Casimir inequalities for a spin-(1, 1, ½) Heisenberg strip with three sites, one heptagon and one octagon per cell

Each cell n ∈ ℤ has spins aₙ, bₙ and cₙ of lengths 1, 1 and ½ (ħ = 1), and

H = Σₙ [aₙ·bₙ + aₙ·bₙ₊₁ + bₙ·cₙ + cₙ·aₙ₊₂].

Bound the ground-state energy per cell, e, in exact rationals by adding angular momenta.

Bounds and percentage ranges are rounded outwards (lower ends down, upper ends up), but a fraction's decimal after ≈ is rounded to the nearest. The gap and percentages come from the printed bounds.

Averaged over n, let x = ⟨aₙ·bₙ⟩, y = ⟨aₙ·bₙ₊₁⟩ and z = ⟨bₙ·cₙ + cₙ·aₙ₊₂⟩/2, so that e = x + y + 2z. A block here is two groups of spins, with one coupling inside each and one between them. The pairs in a group of total length A add up to [A(A + 1) − Σs(s + 1)]/2, and groups of lengths A ≥ B have a scalar product in [−B(A + 1), AB]. A block's lowest level, averaged over its images under the lattice's symmetries, is a linear inequality on the means, and a linear program combines these.

Single bonds give x ≥ −2, y ≥ −2 and z ≥ −1, so e ≥ −2 − 2 − 2 = −6.

Blocks of three spins:
- a₁·(b₁ + b₂) ≥ −1×(2 + 1), so x + y ≥ −3 (the last optimum had −4).
- c₁·(b₁ + a₃) ≥ −½×(2 + 1), so z ≥ −3/4 (was −1).
Then e = (x + y) + 2z ≥ −3 − 3/2 = −9/2 = −4.5. An optimal point is x = −5/4, y = −7/4, z = −3/4.

Blocks of four spins:
- b₂·(a₁ + a₂ + c₂) ≥ −1×(5/2 + 1), so x + y + z ≥ −7/2 (was −15/4).
Then e = (x + y + z) + z ≥ −7/2 − 3/4 = −17/4 = −4.25. An optimal point is x = −1, y = −7/4, z = −3/4. Such blocks of five or six gain nothing in x, y and z alone.

Bring in the uncoupled p = ⟨aₙ·cₙ + cₙ·bₙ₊₂⟩/2, q = ⟨aₙ·aₙ₊₁ + bₙ·bₙ₊₁⟩/2, r = ⟨aₙ·cₙ₊₁ + cₙ·bₙ₊₃⟩/2 and t = ⟨aₙ·aₙ₊₂ + bₙ·bₙ₊₂⟩/2, which must cancel in the end:
- With a₁ + a₂ + c₂ of length ½, 3/2 or 5/2, 5 b₂·(a₁ + a₂ + c₂) + 2 (a₁·a₂ + a₁·c₂ + a₂·c₂) is at least −5 − 4 = −9, −25/2 − 1 = −27/2 or −35/2 + 4 = −27/2, so 5x + 5y + 5z + 2p + 2q + 2r ≥ −27/2.
- With c₁ + a₃ of length ½ or 3/2, −3 a₁·(c₁ + a₃) + 2 c₁·a₃ is at least −3/2 − 2 = −7/2 or −9/2 + 1 = −7/2, so 2z − 3p − 3t ≥ −7/2.
- With a₁ + a₂ of length 0, 1 or 2, −4 c₂·(a₁ + a₂) + a₁·a₂ is at least 0 − 2 = −2, −2 − 1 = −3 or −4 + 1 = −3, so −4p + q − 4r ≥ −3.
- With a₁ + a₃ of length 0, 1 or 2, −2 a₂·(a₁ + a₃) + a₁·a₃ is at least 0 − 2 = −2, −2 − 1 = −3 or −4 + 1 = −3, so −4q + t ≥ −3.
- a₁·c₂ ≤ ½×1, so r ≤ 1/2.
Then e = (1/5)(5x + 5y + 5z + 2p + 2q + 2r) + (47/51)z + (2/51)(2z − 3p − 3t) + (6/85)(−4p + q − 4r) + (2/17)(−4q + t) − (2/17)r ≥ −27/10 − 47/68 − 7/51 − 18/85 − 6/17 − 1/17 = −847/204 ≈ −4.1520. An optimal point is x = −347/204, y = −97/102, z = −3/4, p = 23/51, q = 41/51, r = 1/2, t = 11/51.

All two-group blocks of up to six among nine consecutive spins (ordered a₁, b₁, c₁, a₂, …), with 17 unknowns, give e ≥ −4.0404 from 16 inequalities, a separate certificate that is not printed. The uncoupled p, q, r and t were picked with hindsight, by trying subsets of the means in this program's certificate.

From above, take products of blocks in which two groups at full length are coupled to their least total spin. The projection theorem gives the moments, and a bond between blocks has their product. Periods of 1, 2 and 3 cells were searched.
- Single spins, repeated every cell: point a₁, c₁ up and b₁ down. Then x = −1, y = −1 and z = (−1/2 + 1/2)/2 = 0, so e ≤ −2.
- Pairs, repeated every two cells: couple a₃ with c₁ to total spin ½, pointing up, so that ⟨c₁·a₃⟩ = −1, ⟨aᶻ₃⟩ = 2/3 and ⟨cᶻ₁⟩ = −1/6; likewise b₂ with c₂, pointing down; point a₂ up and b₁ down. Then x = −2/3, y = (−4/9 − 1)/2 = −13/18 and z = (2×1/6 − 2×1)/4 = −5/12, so e ≤ −20/9 ≈ −2.2222.
- Up to five spins, repeated every three cells: couple b₁ + b₂ (spin 2) with a₁ + c₂ (spin 3/2) to total spin ½, pointing up, so that, for example, ⟨a₁·b₁⟩ = −3/2, ⟨b₁·c₂⟩ = −3/4, ⟨bᶻ₁⟩ = 1/2, ⟨aᶻ₁⟩ = −1/3 and ⟨cᶻ₂⟩ = −1/6; couple a₂ + a₃ + c₃ (spin 5/2) with c₁ + b₃ (spin 3/2) to total spin 1, pointing down, so that, for example, ⟨a₂·b₃⟩ = −7/5, ⟨c₁·c₃⟩ = −7/20, ⟨c₁·a₂⟩ = −7/10, ⟨aᶻ₂⟩ = −7/10, ⟨cᶻ₃⟩ = −7/20, ⟨cᶻ₁⟩ = 1/4 and ⟨bᶻ₃⟩ = 1/2. Then x = (−3/2 − 7/20 − 7/5)/3 = −13/12, y = (−3/2 − 7/5 − 7/20)/3 = −13/12 and z = (1/8 − 3/4 − 2×7/10 + 1/18 + 49/200)/6 = −194/675, so e ≤ −3701/1350 ≈ −2.7415.

Numerically, locally translation-invariant density matrices on 8 spins certify e ≥ −3.962 (0.4 s for the best cluster tried), and a matrix-product state of bond dimension 32 certifies e ≤ −3.597 (1 s). The gap between the rational bounds −4.0404 (from all two-group blocks) and −3701/1350 is 1.30, about 36% of |e| ≈ 3.597. By the numerical bounds, the rational lower bound's own error is 6 to 35% of that gap.

The matrix-product state has x = −1.1564, y = −1.1905, z = −0.6254, p = 0.2858, q = 0.4757, r = 0.3681 and t = −0.2546 (uncertified). Its excess over −847/204, which includes its own error, is the sum of each inequality's slack times its multiplier:

inequality | slack | multiplier | product
5x + 5y + 5z + 2p + 2q + 2r ≥ −27/2 | 0.8977 | 1/5 | 0.1795
z ≥ −3/4 | 0.1246 | 47/51 | 0.1148
2z − 3p − 3t ≥ −7/2 | 2.1556 | 2/51 | 0.0845
−4p + q − 4r ≥ −3 | 0.8601 | 6/85 | 0.0607
−4q + t ≥ −3 | 0.8426 | 2/17 | 0.0991
r ≤ 1/2 | 0.1319 | 2/17 | 0.0155

These products, from the rounded means, add up to 0.5541.

With coupling J on the z bonds, e = x + y + 2Jz. Leaving out the uncoupled pairs, the inequalities above give:

J | optimal x, y, z | e ≥
0 to 1/2 | −1, −2, −1/2 | −3 − J
1/2 to 4 | −1, −7/4, −3/4 | −11/4 − (3/2)J